Is there a gap in a chain of 4 species with biased exchange?

Each site of an infinite chain has the states |0⟩, |1⟩, |2⟩, |3⟩, and H = Σhᵢ, where hᵢ acts on 2 consecutive sites as P₁ + P₂ + P₃ + P₄ + P₅ + P₆ + P₇, with orthogonal projectors on
P₁: 2|01⟩ − 3|10⟩
P₂: |02⟩ − 4|20⟩
P₃: |03⟩ − 3|30⟩
P₄: 2|12⟩ − |21⟩
P₅: 2|13⟩ − |31⟩
P₆: |23⟩ − 3|32⟩
P₇: the span of |11⟩, |22⟩
Bound Δ, the infimum of the positive spectrum over all finite defects and domain walls between zero-energy states.

All bounds are rounded outwards (lower ones down, upper ones up). The factor after “at least” comes from the printed bounds, and is rounded down.

The moves conserve the counts N(1), N(2) and N(3). Up to period 3, the repeating patterns on which no term acts are 0 and 3.

Upper bounds. H maps a finite defect in such patterns only to other shapes and positions of it, and any positive level among these is at least Δ (z is the Bloch phase per step, tried at ±1). A search of hundreds of defects for low levels gave these examples:
- …000 2 000… only hops, in steps of 1. On it 17H = 17 − 4z − 4z⁻¹. At z = 1 this is 9/17.
- …000 3 000… only hops, in steps of 1. On it 10H = 10 − 3z − 3z⁻¹. At z = 1 this is 2/5.
- …000 1 000… only hops, in steps of 1. On it 13H = 13 − 6z − 6z⁻¹. At z = 1 this is 1/13.

On 3 sites, h₁+h₂ splits the strings on which it acts into connected classes. Those with the lowest nonzero levels are:
001 010 100: [[4,−6,0], [−6,13,−6], [0,−6,9]]/13, eigenvalues 0, 7/13, 19/13
011 101 110: [[17,−6,0], [−6,13,−6], [0,−6,22]]/13, eigenvalues 7/13, 19/13, 2
012 021 102 120 201 210: [[1224,−442,−510,0,0,0], [−442,286,0,0,−260,0], [−510,0,830,−260,0,0], [0,0,−260,1924,0,−442], [0,−260,0,0,1380,−510], [0,0,0,−442,−510,986]]/1105, characteristic polynomial x(x − 2)(221x² − 442x + 168)², eigenvalues 0, 0.510 (×2), 1.49 (×2), 2
013 031 103 130 301 310: [[144,−52,−60,0,0,0], [−52,39,0,0,−39,0], [−60,0,103,−39,0,0], [0,0,−39,221,0,−52], [0,−39,0,0,157,−60], [0,0,0,−52,−60,116]]/130, characteristic polynomial x(x − 2)(650x² − 1300x + 497)², eigenvalues 0, 0.515 (×2), 1.49 (×2), 2
112 121 211 (and 2 more with this spectrum): [[9,−2,0], [−2,5,−2], [0,−2,6]]/5, eigenvalues 3/5, 7/5, 2
123 132 213 231 312 321: [[9,−3,−4,0,0,0], [−3,17,0,0,−4,0], [−4,0,10,−4,0,0], [0,0,−4,3,0,−3], [0,−4,0,0,10,−4], [0,0,0,−3,−4,11]]/10, eigenvalues 0, 3/5 (×2), 7/5 (×2), 2
133 313 331: [[4,−2,0], [−2,5,−2], [0,−2,1]]/5, eigenvalues 0, 3/5, 7/5

Lower bounds. Let εₘ be the least nonzero level of m consecutive terms with open ends. Terms more than 1 apart commute, so their products are ≥ 0, and ‖h‖ ≤ 1. Squaring the block and adding its translates, as Knabe did, then gives Δ ≥ (mεₘ − 1)/(m − 1). Gosset and Mozgunov's weights j(m + 1 − j) on the terms give (35/32)(ε₅ − 1/7) at m = 5. A semidefinite program also finds a γ for which H² − γH splits into positive m-term pieces and positive distant products, so Δ ≥ γ.
m | largest matrix | εₘ ≥ | in the class of | Knabe | Gosset–Mozgunov | unknowns in the program | γ | seconds
2 | 6 | 0.5102 | 012 | 0.0204 | 0.0204 | 8 | 0.0769230 | 0.08
3 | 24 | 0.3259 | 0012 | none | 0.0359 | – | not run | 0.03
4 | 60 | 0.2388 | 00012 | none | 0.0461 | – | not run | 0.08
5 | 180 | 0.1909 | 000012 | none | 0.0525 | – | not run | 0.3

A short certificate, checked exactly, is M = {h₁,h₂} + ΣᵢΣ_P aᵢ(P) Pᵢ ≥ 0, where h = ΣP:
projector | a₁, a₂ | 1 − Σa
P₁ | 6/13, 6/13 | 1/13
P₂, P₃ | 2/3, 10/39 | 1/13
P₄, P₅, P₇ | 1/3, 23/39 | 1/13
P₆ | 1/2, 11/26 | 1/13
The anticommutators have total weight 1 at distance 1, as in H², and farther terms commute and have products ≥ 0. So the translates of M add up to at most H² − (1/13)H, and Δ ≥ 1/13. On the tightest classes of connected states on which a term acts, M is
001 010 100: [[24,−60,36], [−60,150,−90], [36,−90,54]]/169, eigenvalues 0 (×2), 228/169
003 030 300 (and 1 more with this spectrum): [[100,−417,351], [−417,1862,−1833], [351,−1833,2340]]/3900, eigenvalues 0, 0.0714, 1.03
011 101 110: [[683,−414,108], [−414,450,−504], [108,−504,1033]]/507, eigenvalues 0.0130, 1.39, 2.87
012 021 102 120 201 210: eigenvalues 0, 0.0107, 0.0126, 1.49, 1.51, …
013 031 103 130 301 310: eigenvalues 0, 0.0116, 0.0143, 1.48, 1.49, …
023 032 203 230 302 320: eigenvalues 0, 0.0713, 0.154, 1.03, 1.10, …
112 121 211 (and 2 more with this spectrum): [[2345,−932,156], [−932,687,−598], [156,−598,1030]]/975, characteristic polynomial (13x − 38)(24375x² − 30300x + 749), eigenvalues 0.0252, 1.22, 38/13
123 132 213 231 312 321: [[1829,−2367,−1924,624,468,0], [−2367,8141,468,0,−3172,624], [−1924,468,3348,−1388,0,468], [624,0,−1388,811,468,−1053], [468,−3172,0,468,3348,−2636], [0,624,468,−1053,−2636,3619]]/3900, eigenvalues 0, 0.0252, 0.0719, 1.22, 1.28, …
133 313 331: [[260,−442,156], [−442,837,−308], [156,−308,115]]/975, characteristic polynomial x(24375x² − 30300x + 749), eigenvalues 0, 0.0252, 1.22
223 232 322: [[2245,−1782,351], [−1782,2382,−2808], [351,−2808,11075]]/3900, eigenvalues 0.0586, 0.896, 3.07

The certificate meets the last defect's level, so Δ = 1/13 exactly. The level ε₅ exceeds Δ by a factor of at least 2.4.